Closed-form bounds for a C₂₃H₁₇ radical with four hexagons in the Hubbard model

The molecule is C₂₃H₁₇, with the SMILES [CH2]c1cc(C=Cc2ccccc2)cc2cc3ccccc3cc12. Its 23 carbons, numbered in that order, have one π orbital each, and the 26 bonds are 1–2–…–12, 13–14–…–23, 2–23, 4–13, 7–12, 14–23 and 16–21. The Hamiltonian is H = −t Σ hᵢⱼ + U Σ nᵢ↑nᵢ↓, where hᵢⱼ = Σσ (c†ᵢσ cⱼσ + h.c.) hops along a bond. Here t = 1 and U = 8, so energies are in units of t.

We bracket E₀, the lowest energy of this finite lattice model with 23 π electrons, from the bond graph and its spectrum. Working figures are rounded, while bounds come from interval arithmetic.

Bounds are rounded outwards (lower ones down, upper ones up), and working figures to the nearest. Gaps and percentages come from the printed bounds.

The graph is bipartite, with the 12 atoms 1, 3, 5, 7, 9, 11, 13, 15, 17, 19, 21 and 23 on one sublattice and 11 on the other, so by Lieb's theorem the ground state has spin 1/2. Its adjacency matrix A has one zero eigenvalue, and the others are ±x, where y = x² solves y¹¹ − 26y¹⁰ + 289y⁹ − … − 168 = 0. So x = 2.4604, 2.1789, 2.0723, 1.6680, 1.5091, 1.3345, 1.1682, 1.0499, 1, 0.6269 and 0.4517. Dropping the repulsion gives E₀ ≥ −2Σx ≥ −31.040.

At half filling the repulsion equals 4Σ(nᵢ − 1)². Shared equally among each atom's bonds, it leaves 26 dimers, whose lowest states are singlets at w/2 − √(w²/4 + 4), with w the mean of 8/degree over the two ends.

degrees | bonds | w | energy ≥
1 and 3 | 1 | 16/3 | −0.6667
2 and 2 | 8 | 4 | −0.8285
2 and 3 | 14 | 10/3 | −0.9368
3 and 3 | 3 | 8/3 | −1.0704

These add up to −23.6211. Give each atom all of its repulsion and half of each hop. Its d neighbours act as one orbital with hopping √d/2, so that star's lowest energy is 2 − √(4 + d). With one of degree 1, 15 of degree 2 and seven of degree 3, E₀ ≥ −0.2361 − 15×0.4495 − 7×0.6458 = −11.4992.

Langer and Mattis's bound splits H − 46 by spin, into two copies of Tσ + 2Σsᵢ(nᵢσ − ½), where Tσ is one spin's hopping and sᵢ = 2nᵢ,−σ − 1 = ±1 is conserved. With s the diagonal matrix of those signs, each is at least −½tr√(A² + 4 − 2(As + sA)). Changing sign on one sublattice reverses only the last term, so by concavity it can be dropped:
E₀ ≥ 46 − tr√(A² + 4) ≈ 46 − 2(3.1707 + 2.9576 + 2.8800 + 2.6043 + 2.5055 + 2.4043 + 2.3162 + 2.2588 + 2.2361 + 2.0959 + 2.0504) − 2 = −10.9596, and the certified bound is E₀ ≥ −10.960.

For upper bounds, let the two spins fill the negative levels of −A with opposite staggered potentials ±Δ. At Δ = 3.7, with ω = √(x² + Δ²), each eigenvalue ±x contributes −x²/ω to the hopping energy and Δ/ω to the total staggered moment.

x | eigenvalues | ω | x²/ω | Δ/ω
2.4604 | 2 | 4.4434 | 1.3624 | 0.8327
2.1789 | 2 | 4.2939 | 1.1057 | 0.8617
2.0723 | 2 | 4.2408 | 1.0126 | 0.8725
1.6680 | 2 | 4.0586 | 0.6855 | 0.9116
1.5091 | 2 | 3.9959 | 0.5699 | 0.9259
1.3345 | 2 | 3.9333 | 0.4528 | 0.9407
1.1682 | 2 | 3.8800 | 0.3517 | 0.9536
1.0499 | 2 | 3.8461 | 0.2866 | 0.9620
1.0000 | 2 | 3.8328 | 0.2609 | 0.9654
0.6269 | 2 | 3.7527 | 0.1047 | 0.9860
0.4517 | 2 | 3.7275 | 0.0547 | 0.9926
0.0000 | 1 | 3.7000 | 0.0000 | 1.0000

The hopping energy is −12.4950, and the moment per atom is m = 0.93084. Each atom's double occupancy is (1 − mᵢ²)/4, and uneven moments only lower the total, so this spin-density wave's repulsion is at most 46(1 − m²) ≈ 6.1427, and E₀ ≤ −6.352. A self-consistent unrestricted determinant reaches −6.363, with |n↑ − n↓| = 0.97 (1), 0.94 (3, 5, 6, 8, 9, 10, 11, 12, 13, 15, 17, 18, 19, 20, 22) and 0.91 (2, 4, 7, 14, 16, 21, 23) on the atoms in brackets.

A product of singlets puts the six-electron ground state on the hexagons {2, 3, 4, 13, 14, 23}, {7, 8, 9, 10, 11, 12} and {16, 17, 18, 19, 20, 21} (at most −2.0481 each) and the two-electron one on 5–6 (4 − √20 = −0.4721), and leaves one electron on each of atoms 1, 15 and 22. The other seven bonds average to zero, so E₀ ≤ −6.616.

With the product of singlets, −10.960 ≤ E₀ ≤ −6.616, a gap of 66% of that state's binding energy from separate atoms. Redoing the closed-form constructions at other U gives:

U | E₀ ≥ | ≤ spin-density wave | ≤ product of singlets | gap to the best of these
0.5 | −28.445 | −28.170 | −23.591 | 0.98%
1 | −26.147 | −25.308 | −21.364 | 3.3%
2 | −22.323 | −19.673 | −17.464 | 13%
4 | −16.913 | −11.944 | −11.834 | 42%
16 | −6.164 | −3.230 | −3.427 | 80%